Delsarte–Yudin and Cohn–Woo three-point bounds for 55 particles on the sphere S⁴ with the exponential repulsion exp(−2r)

N = 55 classical particles lie on the unit sphere in ℝ⁵, and r is the chord between two. The energy E sums exp(−2r) over all 1485 pairs, and E₀ is its minimum.

Bounds are rounded outwards (lower ones down, upper ones up). The percentages that pairs and triples leave or close come from the printed bounds, and shares of the slack are rounded so that they add up.

Write exp(−2r) as f(t), with t = x·y = 1 − r²/2. The zonal polynomials of S⁴ are P₁ = t, P₂ = (5t² − 1)/4, P₃ = (7t³ − 3t)/4, P₄ = (21t⁴ − 14t² + 1)/8, P₅ = (33t⁵ − 30t³ + 5t)/8, P₆ = (429t⁶ − 495t⁴ + 135t² − 5)/64, … By the addition theorem, each structure factor S_k = 1 + (2/55) Σ_pairs P_k(t) is a sum of squares. For h = Σ c_k P_k,
E = 1512.5 c₀ − 27.5 h(1) + Σ_pairs (f − h) + 27.5 Σ_(k≥1) c_k S_k,
so E₀ ≥ 1512.5 c₀ − 27.5 h(1) if h ≤ f and c₁, c₂, … ≥ 0.

Where should h touch f? The uniform moments are ⟨t^j⟩ = 0, 1/5, 0, 3/35, 0, 1/21, 0, … If S₁ to S_m vanished, a particle's 54 partners would have Σ t^j = 55⟨t^j⟩ − 1 = −1, 10, −1, 26/7, −1, 34/21, −1, … up to j = m. Rule m, the Gauss or Radau quadrature for these sums, puts w partners at each root t of a polynomial. As f's derivatives are nonnegative, its Hermite interpolant there is an h ≤ f. Each has c_k ≥ 0, and proves E₀ ≥ 27.5 Σ w f. The last column is the rule's own 1 + Σ w P_(m+1)(t), which no real configuration can make negative. All entries are calculated from the unrounded t and w.
m | polynomial | t (w) | f(t) | lower bound | S_(m+1)
1 | 54t + 1 | −0.019 (54) | 0.05758 | 85.5 | −12
2 | (t + 1)(53t − 9) | −1 (8.69), 0.170 (45.31) | 0.01832, 0.07599 | 99.0 | −13
3 | 49t² + 4t − 9 | −0.471 (25.6), 0.390 (28.4) | 0.03236, 0.1097 | 108.48 | −4.7
4 | (t + 1)(63t² − 10t − 9) | −1 (2.41), −0.307 (29.28), 0.466 (22.32) | 0.01832, 0.03942, 0.1265 | 110.57 | −4.1
5 | 49t³ + 14t² − 17t − 2 | −0.699 (10.11), −0.111 (26.67), 0.524 (17.22) | 0.02506, 0.05070, 0.1422 | 111.496 | −0.57
6 | (t + 1)(105t³ + 21t² − 35t − 3) | −1 (0.42), −0.647 (11.26), −0.083 (25.65), 0.530 (16.67) | 0.01832, 0.02652, 0.05266, 0.1439 | 111.551 | 2.7
At m = 7, 21t⁴ + 84t³ + 14t² − 28t − 3 has a root outside (−1, 1). Rule 6 has S₈ = 3.9, S₉ = −1.5, S₁₀ = 0.088, S₁₁ = 1.3, S₁₂ = 1.5. Imposing S_k ≥ 0 up to k = 22 gives 111.568.

For an explicit h of degree 5, round the nodes to −0.7, −0.7, −0.1, −0.1, 0.5, 0.5 (doubled where h is tangent). Calculated unrounded and shown to 6 decimals, f's divided differences are
order 0: 0.025027, 0.025027, 0.051484, 0.051484, 0.135335, 0.135335
order 1: 0.027145, 0.044096, 0.069421, 0.139752, 0.270671
order 2: 0.028252, 0.042209, 0.117217, 0.218198
order 3: 0.023262, 0.062507, 0.168301
order 4: 0.032705, 0.088162
order 5: 0.046214
h = 0.025027 + 0.027145(t + 0.7) + 0.028252(t + 0.7)² + 0.023262(t + 0.7)²(t + 0.1) + 0.032705(t + 0.7)²(t + 0.1)² + 0.046214(t + 0.7)²(t + 0.1)²(t − 0.5)
= 0.059058 + 0.082654t + 0.075806t² + 0.074665t³ + 0.08354t⁴ + 0.046214t⁵
= 0.08138 + 0.125656 P₁ + 0.1052 P₂ + 0.066673 P₃ + 0.031825 P₄ + 0.011203 P₅.
Here f − h = (t + 0.7)²(t + 0.1)²(t − 0.5)² f⁽⁶⁾(ξ)/720 ≥ 0, h(1) = 0.421937 and E₀ ≥ 111.48.

Could real particles follow rule 6? Call its shells A, B, C, D. The polynomials ℓ_a = Σ ℓ_ak P_k that are 1 on shell a and 0 on the others are −0.0231 − 0.1923 P₁ − 0.3231 P₂ − 1.1538 P₃, 0.2836 − 0.267 P₁ + 1.8886 P₂ + 2.4392 P₃, 0.3776 − 0.6379 P₁ − 2.8179 P₂ − 1.8024 P₃, 0.3618 + 1.0972 P₁ + 1.2524 P₂ + 0.517 P₃. Sums of their products would be uniform averages, so a pair in shell c, at t, would carry 55 Σ ℓ_ak ℓ_bk P_k(t)/n_k − ℓ_a(1)δ_bc − ℓ_b(1)δ_ac triangles with the other sides a and b, where n_k = 1, 5, 14, 30 counts harmonics. The table uses the unrounded t and ℓ, and takes each triangle on one of its sides.
ab on c | Gram determinant | count
AA on A | −4 | 0.976
AB on A | −2.712 | −2.506
AC on A | −1.174 | 2.816
AD on A | −0.221 | −1.863
BB on A | −1.674 | 6.744
BC on A | −0.533 | −8.83
BD on A | −0.014 | 15.848
CC on A | −0.028 | 28.605
CD on A | −0.2 | 3.058
DD on A | −1.125 | −0.37
BB on B | −0.797 | −0.82
BC on B | 0.086 | 3.755
BD on B | 0.326 | 7.066
CC on B | 0.559 | 13.536
CD on B | 0.35 | 8.689
DD on B | −0.345 | 0.323
CC on C | 0.978 | 10.068
CD on C | 0.712 | 8.168
DD on C | 0.384 | 4.642
DD on D | 0.455 | 8.325
The count is negative for AB on A, AD on A, BC on A, DD on A and BB on B. The count is positive, although a negative determinant forbids the triangle, for AA on A, AC on A, BB on A, BD on A, CC on A, CD on A and DD on B.

For three distinct particles x, y, z let u = x·y, v = x·z, p = y·z − uv and q = (1 − u²)(1 − v²). The zonal polynomials of the azimuths about x become Q₀ = 1, Q₁ = p, Q₂ = (4p² − q)/3, Q₃ = 2p³ − pq, Q₄ = (16p⁴ − 12p²q + q²)/5, Q₅ = (16p⁵ − 16p³q + 3pq²)/3, … Averaged over triples, M_k[i, j] = 53⟨u^i v^j Q_k⟩ + ⟨u^(i+j) (1 − u²)^k⟩ is positive semidefinite, by the same addition theorem, and the Gram determinant requires q ≥ p². A semidefinite program adds this up to total degree D, and interval arithmetic verifies its bound.
D | moments | nearest shells t (w) with w > 0.06, uncertified | lower bound | seconds
12 | 101 | …, −0.6 (3.3), −0.33 (7.7), −0.04 (20.9), 0.53 (16.2), 0.64 (0.1) | 111.571 | 1.5
14 | 146 | …, −0.27 (10.7), −0.02 (17), 0.23 (0.8), 0.53 (15.8), 0.62 (0.2) | 111.581 | 5.1
16 | 203 | …, −0.38 (6.4), −0.13 (13.8), 0.05 (9.5), 0.43 (0.7), 0.54 (15.3) | 111.5934 | 17

The best of 1000 numerical descents has, numerically, 28 kinds of site, with t from −0.926 to 0.649. Its verified energy gives 111.5934 ≤ E₀ ≤ 111.6877. Random positions average 124.44, so the correlation energy (the amount that the upper bound saves) is 12.75. Pairs alone leave 0.94% of the correlation energy. Triples close 2.5% of that at D = 12, 10.9% at D = 14 and 21.2% at D = 16, leaving 0.74%.

At D = 16 the gain over pairs (uncertified) falls to 94% without q ≥ p², 95% without M₀, 36% without M₁, 70% without M₂, 55% without M₃, 83% without M₄ and 88% without M₅. These tests don't cover the other constraints. S₁ to S₁₀ are 0, 0, 0, 0, 0.00037, 0.081, 3.2, 2.1, 0.23, 0.25 in the relaxed optimum (where 0 means under 10⁻⁴) and 2.7×10⁻⁹, 0.00026, 0.0012, 0.0048, 0.023, 0.37, 3.0, 1.6, 0.33, 0.78 in the trial. On the trial, the certificate's slack comes from penalized triangles (45%), M₅ (15%), M₄ (15%), M₂ (11%), M₃ (7%) and smaller terms (7%). No pair's slack can exceed the gap, so interval bounds on it show that a ground state has every r ≥ 0.17.